Temple's bound for an excited level of LiHeH⁵⁺ as a bent triatomic

Nuclei 1–3, of charges 3, 2, 1, are fixed in the xy plane with R₁₂ = 1.5, R₂₃ = 1.5 and an angle of 120° at 2, which the x axis bisects. An electron in ℝ³, at distances r₁, r₂, r₃ from them, has H = −½Δ − 3/r₁ − 2/r₂ − 1/r₃ in atomic units. We enclose the lowest level E that transforms like z under Cs, about the centroid, from a trial function's mean ⟨H⟩ and variance σ².

Bounds are rounded outwards (lower ones down, upper ones up), and gaps come from the printed numbers. Each basis's ⟨H⟩ and Eckart's numerator are rounded up, and ρ and Eckart's denominator down.

The point group is Cs, and no two sites are equivalent. The distances, which the sums use unrounded, are
site | to 1 | to 2 | to 3 | others' charge/distance, summed
1 | 0 | 1.5 | 2.60 | 1.72
2 | 1.5 | 0 | 1.5 | 2.67
3 | 2.60 | 1.5 | 0 | 2.49

All trial functions below have E's symmetry. If ρ is at most the next level of that symmetry, then ⟨(H−E)(H−ρ)⟩ ≥ 0, so E ≥ ⟨H⟩ − σ²/(ρ − ⟨H⟩) once ⟨H⟩ < ρ. Birman–Schwinger with N Sturmian shells on each of the 3 sites and a bounded tail certifies these floors under the first three such levels:
N | lowest | second | third | time
2 | −3.23 | −2.64 | −2.29 | 20 ms
4 | −2.77 | −1.99 | −1.65 | 10 ms
6 | −2.73 | −1.93 | −1.63 | 40 ms
8 | −2.72 | −1.91 | −1.63 | 80 ms
12 | −2.72 | −1.91 | −1.63 | 1.2 s
14 | −2.717 | −1.905 | −1.624 | 3.7 s
So take ρ = −1.91.

Now give each site Gaussians with exponents 0.03×2.5ʲ, j = 0–16 for p, 0–7 for d and 2–5 for f, and keep their combinations of that symmetry; the interval integrals take 2.2 s. Temple uses the Ritz vector, and Lehmann's bound is Temple's maximized over the basis, which grows in j or in angular momentum, whichever gives the smaller σ². The split is the percentage of σ² within 0.06 of a site, from 0.06 to 0.6, and beyond 0.6 (uncertified).
basis | size | ⟨H⟩ | σ² ≤ | split | Temple | Lehmann | its gap/(−E)
p, j≤4 | 15 | −2.660 | 0.320 | 1/60/39 | −3.09 | −2.96 | 11%
p, j≤6 | 21 | −2.676 | 0.129 | 2/26/72 | −2.85 | −2.83 | 5.7%
pd, j≤6 | 63 | −2.7145 | 0.0370 | 9/70/21 | −2.761 | −2.747 | 1.2%
pd, j≤8 | 75 | −2.7148 | 0.00969 | 15/15/70 | −2.727 | −2.727 | 0.45%
pdf, j≤8 | 111 | −2.71575 | 0.00307 | 50/29/21 | −2.7196 | −2.7191 | 0.12%
pdf, j≤11 | 120 | −2.715761 | 0.000781 | 7/10/83 | −2.71674 | −2.71659 | 0.031%
pdf, j≤16 | 135 | −2.715761 | 0.000741 | 2/11/87 | −2.71669 | −2.71654 | 0.029%
In the last row Temple's bound is 0.000741/0.806 ≈ 0.00092 under ⟨H⟩, and beats the Sturmian floor −2.717.

Raising the top exponent from 46 to 715 divides σ² by 3.9 and lifts Temple's bound by 0.0029, while the unrounded ⟨H⟩ moves by 3×10⁻⁶. In the row p, j≤4, Lehmann's vector cuts Temple's error, measured from −2.715761, 1.5-fold although only 79% of it is the wanted state; 15% is the last row's second Ritz state, at −1.90.

Leaving out some of the 135 functions moves the two unrounded bounds as follows:
left out | ⟨H⟩ rises by | Lehmann falls by
j>8 | 2.9×10⁻⁶ | 0.0025
exponents up to 0.075 | 6.4×10⁻⁶ | 3.1×10⁻⁵
d | 0.025 | 0.063
f | 0.00094 | 0.0068
those on {1} | 0.084 | 0.061
those on {2} | 0.020 | 0.025
those on {3} | 0.00022 | 0.00064

With ρ = −2.64 from N = 2, Temple's last gap would be 0.0098 in place of 0.00092. Lehmann's method with two levels under ρ = −1.63 gives E ≥ −2.71634. Its floor for the second level of this symmetry, with the second Ritz value, puts that level in [−1.90442, −1.90382], which is [0.8113, 0.8126] above E. By Eckart's inequality, at most (⟨H⟩ − E)/(ρ − E) ≤ 0.00058/0.806 ≤ 0.00072 of the last Ritz vector's squared norm lies outside the true state. Altogether −2.71634 ≤ E ≤ −2.715761.